Ground-state energy of a 3:1:1 mixture of vortices with Z = 1, 2 and 4 in 2 dimensions

Classical vortices of the species P, Q and R, with charges Z = 1, 2 and 4, fill a plane in the proportions 3:1:1. The pair energy is −Z_i Z_j ln r. A rigid background of charge density −1 neutralizes them, so a formula unit takes the area 9. Bound E₀, the infimum of the energy per formula unit P₃QR over all periodic arrangements, with any cell.

Bounds are rounded outwards (lower ones down, upper ones up). Gaps and other differences come from the printed bounds.

Spread each charge over a disc of radius a. That can only lower the repulsions, and the smeared system's field energy is nonnegative. Undoing the self-energy and the change in the background's attraction leaves (Z²/2)(ln a − 1/4) − πZa²/4 per particle (Onsager, Lieb and Narnhofer). With one radius for all, the best area is ΣZ²/ΣZ = 23/9, so a = 0.9019 and E₀ ≥ −9.813 (bounds use the unrounded a). It's better to let each cover just the background that it neutralizes, which gives Z²(½ ln a − 3/8):
species | a | bound per particle | number
P | 0.56419 | −0.661183 | 3
Q | 0.79788 | −1.951583 | 1
R | 1.1284 | −5.033743 | 1
The sum is E₀ ≥ −8.9689.

Neutral crystals can coexist as thick slabs, and their energies add. The table gives Ewald energies per particle. It has the pure crystals and the best compounds tried (overall or for this composition), whose free parameters are tuned within a range.
formula | structure type | if unmixed | change | value, at most
P | triangular | – | – | −0.6605587
Q | triangular | – | – | −1.9490876
R | triangular | – | – | −5.0237619
PR | checkerboard | −2.8421603 | −0.00070 | −2.8428565
PR₂ | double rows (b/a = 3.73) | −3.5693608 | 0.00045 | −3.5689060
PR₂ | snub square | −3.5693608 | 0.0031 | −3.5662953
P₂R | double rows (b/a = 2.6) | −2.1149598 | −0.00032 | −2.1152796
The lowest combination with the right composition is 2 P + Q + PR, with E ≤ −8.95591. Here PR is p4mm with a = 2.236, P at (0, 0), R at (1/2, 1/2). This state is 0.01299 above the better smearing bound. Overlaps account (from unrounded values) for 1.2% (P–P), 11.9% (P–R), 2.4% (Q–Q) and under 0.1% (R–R), and field energy for the rest.

More generally, replace each pair energy by a smooth h_ij(r) that is no larger. If the matrix of Fourier transforms ĥ_ij(k) is positive semidefinite, the sum of h over all pairs and self-pairs is a sum of squares over k, so keeping k = 0 alone gives E₀ ≥ [Σ n_i n_j ∫(h_ij − v_ij)/9 − Σ n_i h_ii(0)]/2, where n = 3, 1, 1 and v_ij is the true pair energy. A semidefinite program takes h_ij as a Gaussian-smoothed pair energy plus a polynomial in r² times a Gaussian, and interval arithmetic verifies it. Its dual is the relaxed optimum, a set of neighbour shells (uncertified, and counted only above 0.02 neighbours) that no crystal need have. The uniform discs aren't among these functions, which is why a low degree can do worse. The table has the nearest shell of the pairs with R. Gaps are relative to ΣZ² = 23, the coupling of a formula unit.
method | R around P | R around Q | R around R | lower bound | gap | seconds (per Gaussian width)
one radius | – | – | – | −9.813 | 3.7% | –
own radii | – | – | – | −8.9689 | 0.056% | –
degree 3 | – | 1.94 at 1.98 | 13.2 at 2.43 | −9.0543 | 0.43% | 1.5
degree 7 | 1.86 at 1.63 | 0.23 at 1.88 | 2.71 at 2.20 | −8.96573 | 0.043% | 2.3
degree 15 | 1.82 at 1.62 | 1.68 at 1.85 | 1.31 at 2.18 | −8.96085 | 0.021% | 4.3
degree 25 | 1.84 at 1.62 | 1.73 at 1.85 | 1.22 at 2.18 | −8.96070 | 0.021% | 8.1
So −8.96070 ≤ E₀ ≤ −8.95591. For comparison, P has 6 P around P at 1.07; Q has 6 Q around Q at 1.52; PR has 4 P around P at 2.24, 4 R around P at 1.58 and 4 R around R at 2.24.

Do the species mix? For one species with Z = 1 at density 1, the same method proves an energy ε of at least −0.6605588 per particle. By scaling, a fully separated state, whatever its crystals, has E ≥ Σ n Z²(ε + ¼ ln Z) ≥ −8.95453, and the pure crystals above give E ≤ −8.95452. The combination above is lower, so mixing saves between 0.00138 and 0.00618 per formula unit.